A lower bound worked in full for the methaniminyl radical (H₂CN), (3e, 3o)

The model geometry is planar C2v, with these bond lengths in Å: C–N 1.24; each C–H 1.11. Angle: H1–C–H2 117°. H is the Coulomb Hamiltonian of 3 electrons in the 3 natural orbitals of a ²B₂ CASSCF/def2-SVP solution, with 6 inner orbitals (5 a₁, 1 b₂) kept full.

Orbitals (C2v labels; main atomic weights):
1 (b₁): π(C–N); N 2p 53%, C 2p 47%
2 (b₂): N 2p
3 (b₁): π*(C–N); C 2p 53%, N 2p 47%

With E_pq = Σ_σ a†_pσ a_qσ, and leaving out the constant energy of the nuclei and inner orbitals, H = Σ h_pq E_pq + ½ Σ (pq|rs)(E_pq E_rs − δ_qr E_ps). The integrals below, rounded to whole millihartrees (mEh), define this finite model, whose lower bounds say nothing about the continuum. Those not related to them by permutation symmetry are zero.
h₁₁ = −1456, h₂₂ = −1419, h₃₃ = −1119, h₁₃ = −175
(11|11) = 511, (22|22) = 636, (33|33) = 543, (11|22) = 484, (11|33) = 514, (22|33) = 492
(12|12) = 18, (13|13) = 159, (23|23) = 17
(11|13) = 45, (12|23) = 16, (13|22) = 136, (13|33) = 38

Enclose its lowest doublet energy E by a trial state and a certificate short enough to check.

Energy bounds are rounded outwards (lower ones down, upper ones up), and floors on eigenvalues and the certificate's constant are rounded down. Gaps come from the printed energies.

The determinant Φ with occupations |210⟩ has E₀ = 2h₁₁ + h₂₂ + (11|11) + 2(11|22) − (12|12) = −2870. These orthogonal functions have its spin:
E₃₁²Φ/2, with coupling to Φ (13|13) = 159, lies −2h₁₁ + 2h₃₃ − (11|11) + (33|33) − 2(11|22) + 2(22|33) + (12|12) − (23|23) = 723 above it
E₂₁E₃₂Φ, with squared norm 2 and coupling to Φ −h₁₃ − (11|13) + 2(12|23) − (13|22) = 26
On Φ and these, H − E₀ has the lower triangle [0; 159, 723; 26, −15, 592]. The coefficients 1, −0.21, −0.04 give E ≤ −2870 − 36.2805/1.0473 ≤ −2904.64. Full CI, which is numerically exact, gives E ≤ −2905.495, so the correlation energy E₀ − E is 35.495 mEh.

On 3 electrons, H is a sum over pairs of K = (h + h′)/2 + v, where h and h′ act on the pair's two electrons and v is their repulsion. A doublet has on average 1.5 singlet and 1.5 triplet pairs. Each costs at least K's lowest eigenvalue for its spin (the D condition). The normalized pair 11 has 2×(−1456)/2 + 511 = −945.0, and 12 has (−1456 − 1419)/2 + 484 ± 18. Here are K's blocks, as rounded lower triangles, each with a floor on its eigenvalues that was proved by exact elimination.
Singlet 11, 13, 22, 33: [−945.0; −60.1, −614.5; 18.0, 22.6, −783.0; 159.0, −70.0, 17.0, −576.0] ≥ −1007.6
Singlet 12, 23: [−935.5; 64.5, −760.0] ≥ −956.7
Triplet 12, 23: [−971.5; −32.5, −794.0] ≥ −977.3
Triplet 13: −932.5
So E ≥ −1.5×1007.6 − 1.5×977.3 ≥ −2977.4, a gap of 203% of the correlation energy.

Holes give the Q condition. The full shell has the Fock elements F₁₁ = −1456 + 511 + 2×484 − 18 + 2×514 − 159 = 874, F₂₂ = −1419 + 636 + 2×484 − 18 + 2×492 − 17 = 1134, F₃₃ = −1119 + 543 + 2×514 − 159 + 2×492 − 17 = 1260 and F₁₃ = 164, and the energy tr(h + F) = −726. Its 3 holes have −F for h and the same repulsion, and form 1.5 singlet and 1.5 triplet pairs.
Singlet 11, 13, 22, 33: [−363.0; −52.3, −394.0; 18.0, 22.6, −498.0; 159.0, −62.2, 17.0, −717.0] ≥ −782.6
Singlet 12, 23: [−502.0; 70.0, −688.0] ≥ −711.5
Triplet 12, 23: [−538.0; −38.0, −722.0] ≥ −729.6
Triplet 13: −712.0
So E ≥ −726 − 1.5×782.6 − 1.5×729.6 = −2994.3, a gap of 250%.

Subtracting squares first does better. Let γ_pq = ⟨E_pq⟩ and Γ_pq,rs = Σ_στ ⟨a†_pσ a†_qτ a_sτ a_rσ⟩ = Γ_qp,sr = Γ_rs,pq in a real state, so that ⟨H⟩ = Σ h_pq γ_pq + ½ Σ (pr|qs) Γ_pq,rs. ‖B‖² is ⟨B†B⟩ summed over any spin components, P†_pq = a†_p↑a†_q↓ + a†_q↑a†_p↓ (one term if p = q), and σ_pq = a†_p σ a_q with Pauli's matrices.
s₁ = ‖P†₁₃ − 0.5P†₁₁ − 0.11P†₃₃‖² = 2.2621 − 1.25γ₁₁ − 1.0121γ₃₃ + 1.22γ₁₃ + 0.125Γ₁₁,₁₁ + Γ₁₃,₁₃ + Γ₁₃,₃₁ + 0.00605Γ₃₃,₃₃ − Γ₁₁,₁₃ + 0.055Γ₁₁,₃₃ − 0.22Γ₁₃,₃₃
s₂ = ‖σ₁₃ − 0.21σ₃₁ − 0.09σ₂₂ + 0.07σ₁₁‖² = 0.147γ₁₁ + 0.0243γ₂₂ + 3γ₃₃ + 0.42γ₁₃ − 0.0147Γ₁₁,₁₁ + 0.0126Γ₁₂,₁₂ + 0.0252Γ₁₂,₂₁ − 2.0882Γ₁₃,₁₃ − 1.0441Γ₁₃,₃₁ − 0.0243Γ₂₂,₂₂ − 0.3318Γ₁₁,₁₃ + 1.26Γ₁₁,₃₃ + 0.2844Γ₁₂,₂₃ + 0.1422Γ₁₂,₃₂
s₃ = ‖P†₂₂ + 0.34P†₁₁ + 0.07P†₃₃‖² = 1.1205 − 0.1156γ₁₁ − γ₂₂ − 0.0049γ₃₃ + 0.0578Γ₁₁,₁₁ + 0.5Γ₂₂,₂₂ + 0.00245Γ₃₃,₃₃ + 0.34Γ₁₁,₂₂ + 0.0238Γ₁₁,₃₃ + 0.07Γ₂₂,₃₃

In ⟨H⟩ − 93.8s₁ − 113.9s₂ − 43.7s₃, these coefficients change:
constant: −2.2621×93.8 − 1.1205×43.7 ≥ −261.16
γ₁₁: −1456 + 1.25×93.8 − 0.147×113.9 + 0.1156×43.7 ≈ −1350.44
γ₂₂: −1419 − 0.0243×113.9 + 43.7 ≈ −1378.07
γ₃₃: −1119 + 1.0121×93.8 − 3×113.9 + 0.0049×43.7 ≈ −1365.55
γ₁₃: −350 − 1.22×93.8 − 0.42×113.9 ≈ −512.27
Γ₁₁,₁₁: 255.5 − 0.125×93.8 + 0.0147×113.9 − 0.0578×43.7 ≈ 242.92
Γ₁₂,₁₂: 484 − 0.0126×113.9 ≈ 482.56
Γ₁₂,₂₁: 18 − 0.0252×113.9 ≈ 15.13
Γ₁₃,₁₃: 514 − 93.8 + 2.0882×113.9 ≈ 658.05
Γ₁₃,₃₁: 159 − 93.8 + 1.0441×113.9 ≈ 184.12
Γ₂₂,₂₂: 318 + 0.0243×113.9 − 0.5×43.7 ≈ 298.92
Γ₃₃,₃₃: 271.5 − 0.00605×93.8 − 0.00245×43.7 ≈ 270.83
Γ₁₁,₁₃: 90 + 93.8 + 0.3318×113.9 ≈ 221.59
Γ₁₁,₂₂: 18 − 0.34×43.7 ≈ 3.14
Γ₁₁,₃₃: 159 − 0.055×93.8 − 1.26×113.9 − 0.0238×43.7 ≈ 9.29
Γ₁₂,₂₃: 32 − 0.2844×113.9 ≈ −0.39
Γ₁₂,₃₂: 272 − 0.1422×113.9 ≈ 255.8
Γ₁₃,₃₃: 76 + 0.22×93.8 ≈ 96.64
Γ₂₂,₃₃: 17 − 0.07×43.7 ≈ 13.94
Sharing each, unrounded, among its equal moments gives new integrals, and a new K.
Singlet 11, 13, 22, 33: [−864.59; −24.43, −515.83; 3.14, 22.63, −780.23; 9.29, −112.78, 13.94, −823.90] ≥ −866.62
Singlet 12, 23: [−866.56; −0.36, −862.81] ≥ −866.60
Triplet 12, 23: [−896.82; −0.03, −896.81] ≥ −896.85
Triplet 13: at least −884.08
So E ≥ −261.16 − 1.5×866.62 − 1.5×896.85 ≥ −2906.37, a gap of 2.5%, and with the short trial state −2906.37 ≤ E ≤ −2904.64.

What each square buys, with the weights optimized afresh each time:
square | E ≥ with those up to it | E ≥ with all but it
s₁ | −2937.2 | −2948.9
s₂ | −2918.9 | −2937.2
s₃ | −2906.3 | −2918.9

A semidefinite program over all squares of aa, a†a† and a†a (DQG) certifies −2906.033 (a gap of 1.5%, in 0.01 s). Adding T1 and T2′, the sums of two squares of cubic operators whose three-electron terms cancel, gives −2905.496 (exact but for rounding).